When does the well e^(−r) − r e^(−2r) first bind in the s wave? Pointwise and averaged bounds

Take H = −∇² − g v(r) (ħ = 1, mass ½) in the continuum in three dimensions, with v(r) = e^(−r) − r e^(−2r). Bound states with ℓ = 0 appear at g = g₁, g₂, …. Write the radial function at zero energy as f/r, and bound g₁ by iterating from f₀ = 1. Compare the start 1 − e^(−3r), and the case of v multiplied by e^(−r).

Bounds are rounded outwards (lower ones down, upper ones up), and Temple's parameter ρ is rounded down. Errors and gaps come from the printed numbers.

Let h = Gf be the bounded solution of −h″ = v f with h(0) = 0. G has a positive kernel and eigenvalues 1/gⱼ, so g₁ lies between the extremes of f/Gf for any positive f (Collatz–Wielandt). Put fₙ₊₁ = Gfₙ.

v f₀ = e^(−r) − r e^(−2r)
f₁ = 3/4 − e^(−r) + (1/4 + r/4)e^(−2r)
f₀/f₁ has its minimum 1/(3/4) = 4/3 ≈ 1.3333 at r = ∞, and diverges at r = 0.
v f₁ = 3e^(−r)/4 − (1 + 3r/4)e^(−2r) + (1/4 + 5r/4)e^(−3r) − (r/4 + r²/4)e^(−4r)
f₂ = 5795/13824 − 3e^(−r)/4 + (7/16 + 3r/16)e^(−2r) − (13/108 + 5r/36)e^(−3r) + (7/512 + r/32 + r²/64)e^(−4r)
f₁/f₂ has its minimum (3/4)/(5795/13824) = 10368/5795 ≈ 1.7891 at r = ∞, and has its maximum, from the slopes, (3/4)/(301/1152) = 864/301 ≈ 2.8704 at r = 0.
v f₂ = 5795e^(−r)/13824 − (3/4 + 5795r/13824)e^(−2r) + (7/16 + 15r/16)e^(−3r) − (13/108 + 83r/144 + 3r²/16)e^(−4r) + (7/512 + 131r/864 + 89r²/576)e^(−5r) − (7r/512 + r²/32 + r³/64)e^(−6r)
f₃ = 22722637/103680000 − 5795e^(−r)/13824 + (16163/55296 + 5795r/55296)e^(−2r) − (17/144 + 5r/48)e^(−3r) + (1655/55296 + 55r/1152 + 3r²/256)e^(−4r) − (38501/8640000 + 1189r/108000 + 89r²/14400)e^(−5r) + (53/165888 + 65r/55296 + r²/768 + r³/2304)e^(−6r)
f₂/f₃ has its minimum (5795/13824)/(22722637/103680000) = 43462500/22722637 ≈ 1.9127 at r = ∞, and has its maximum, from the slopes, (301/1152)/(110551/864000) = 32250/15793 ≈ 2.0420 at r = 0. Then f₄ is found in the same way, but not written out.

G is symmetric, so aᵢ₊ⱼ = ∫₀^∞ v fᵢ fⱼ dr depends only on i + j, and each aₖ/aₖ₊₁ is a Rayleigh quotient above g₁.
a₀ = 1 − 1/4 = 3/4 = 0.75
a₁ = 3/4 − 1/2 − 3/16 + 1/12 + 5/36 − 1/64 − 1/128 = 301/1152 ≈ 0.2612847, a₀/a₁ = 864/301 ≈ 2.870432
a₂ = 110551/864000 ≈ 0.1279525, a₁/a₂ = 32250/15793 ≈ 2.042044
a₃ ≈ 0.06513461, a₂/a₃ ≈ 1.964433
a₄ ≈ 0.03337067, a₃/a₄ ≈ 1.951852

Temple's inequality needs a number ρ ≤ g₂. Here Tr G = ∫ r v dr = 3/4 = 0.75, so g₁ ≤ a₁/a₂ ≤ 2.043 gives g₂ ≥ 1/(3/4 − 1/2.043) ≥ 3.83. With ρ = 3.83, g₁ ≥ (ρaₖ₊₁ − aₖ)/(ρaₖ₊₂ − aₖ₊₁) if the numerator is positive, and k = 0 gives about 0.250720/0.228774. The row for fₙ gives the extremes of fₙ₋₁/fₙ, and then Temple's lower and Rayleigh's upper bound from the unrounded moments up to a₂ₙ, each pair with its relative gap.

iterate | least ratio | greatest | gap/g₁ | Temple | Rayleigh | gap/g₁
f₁ | 1.33 | none | open | 1.09 | 2.043 | 49%
f₂ | 1.78 | 2.88 | 56% | 1.938 | 1.9519 | 0.71%
f₃ | 1.912 | 2.043 | 6.7% | 1.94865 | 1.94911 | 0.024%
f₄ | 1.9413 | 1.965 | 1.2% | 1.948989 | 1.9490072 | 0.00093%

A validated node count gives 1.94900309 < g₁ < 1.94900310, and g₂ ≈ 9.980. Measured from the middle of that interval, the last step divided the least ratio's error by 4.8 and Rayleigh's by 26. Knowing g₂ ≥ 9.97 would raise Temple's bound at f₂ to 1.94878, and cut its error from 0.56% to 0.011%.

Starting instead from f₀ = 1 − e^(−3r):
v f₀ = e^(−r) − r e^(−2r) − e^(−4r) + r e^(−5r)
f₁ = 1407/2000 − e^(−r) + (1/4 + r/4)e^(−2r) + e^(−4r)/16 − (2/125 + r/25)e^(−5r)
f₀/f₁ has its minimum 1/(1407/2000) = 2000/1407 ≈ 1.4215 at r = ∞, and has its maximum, from the slopes, 3/(27/50) = 50/9 ≈ 5.5556 at r = 0.
v f₁ = 1407e^(−r)/2000 − (1 + 1407r/2000)e^(−2r) + (1/4 + 5r/4)e^(−3r) − (r/4 + r²/4)e^(−4r) + e^(−5r)/16 − (2/125 + 41r/400)e^(−6r) + (2r/125 + r²/25)e^(−7r)
f₂ = 319984603/829785600 − 1407e^(−r)/2000 + (3407/8000 + 1407r/8000)e^(−2r) − (13/108 + 5r/36)e^(−3r) + (7/512 + r/32 + r²/64)e^(−4r) − e^(−5r)/400 + (301/216000 + 41r/14400)e^(−6r) − (58/300125 + 34r/42875 + r²/1225)e^(−7r)
f₁/f₂ has its minimum (1407/2000)/(319984603/829785600) ≈ 1.8243 at r = ∞, and has its maximum, from the slopes, (27/50)/(770369/3292800) = 1778112/770369 ≈ 2.3081 at r = 0.
a₀ = 1 − 1/4 − 1/2 + 2/25 + 1/7 − 1/64 = 5121/11200 ≈ 0.4572321
a₁ ≈ 0.2113822, a₀/a₁ ≈ 2.163059
a₂ ≈ 0.1063726, a₁/a₂ ≈ 1.987187
So a₁/a₂ gives g₁ ≤ 1.988, an error of 2.0% instead of 4.8%, and f₁/f₂ lies between 1.82 and 2.31, a gap of 25% instead of 56%.

For v multiplied by e^(−r), from f₀ = 1:
v f₀ = e^(−2r) − r e^(−3r)
f₁ = 19/108 − e^(−2r)/4 + (2/27 + r/9)e^(−3r)
f₀/f₁ has its minimum 1/(19/108) = 108/19 ≈ 5.6842 at r = ∞, and diverges at r = 0.
v f₁ = 19e^(−2r)/108 − 19r e^(−3r)/108 − e^(−4r)/4 + (2/27 + 13r/36)e^(−5r) − (2r/27 + r²/9)e^(−6r)
f₂ = 133351/5832000 − 19e^(−2r)/432 + (19/1458 + 19r/972)e^(−3r) + e^(−4r)/64 − (59/6750 + 13r/900)e^(−5r) + (7/5832 + r/243 + r²/324)e^(−6r)
f₁/f₂ has its minimum (19/108)/(133351/5832000) = 1026000/133351 ≈ 7.6940 at r = ∞, and has its maximum, from the slopes, (7/18)/(3119/97200) = 37800/3119 ≈ 12.119 at r = 0.
a₀ = 1/2 − 1/9 = 7/18 ≈ 0.3888889
a₁ = 19/216 − 19/972 − 1/16 + 2/135 + 13/900 − 1/486 − 1/972 = 3119/97200 ≈ 0.03208848, a₀/a₁ = 37800/3119 ≈ 12.11927
a₂ ≈ 0.0036334950, a₁/a₂ ≈ 8.831298
a₃ ≈ 0.00042697302, a₂/a₃ ≈ 8.509894
a₄ ≈ 0.000050499280, a₃/a₄ ≈ 8.455032
Tr G = 19/108 ≈ 0.17593 and g₁ ≤ a₁/a₂ ≤ 8.832 allow ρ = 15.9. Temple's quotient at f₂ is about 0.00315538/0.000375966, so the moments give 8.392 ≤ g₁ ≤ 8.456, while f₁/f₂ lies between 7.69 and 12.12. These gaps are 0.76% and 52% of the node count's g₁ ≈ 8.442.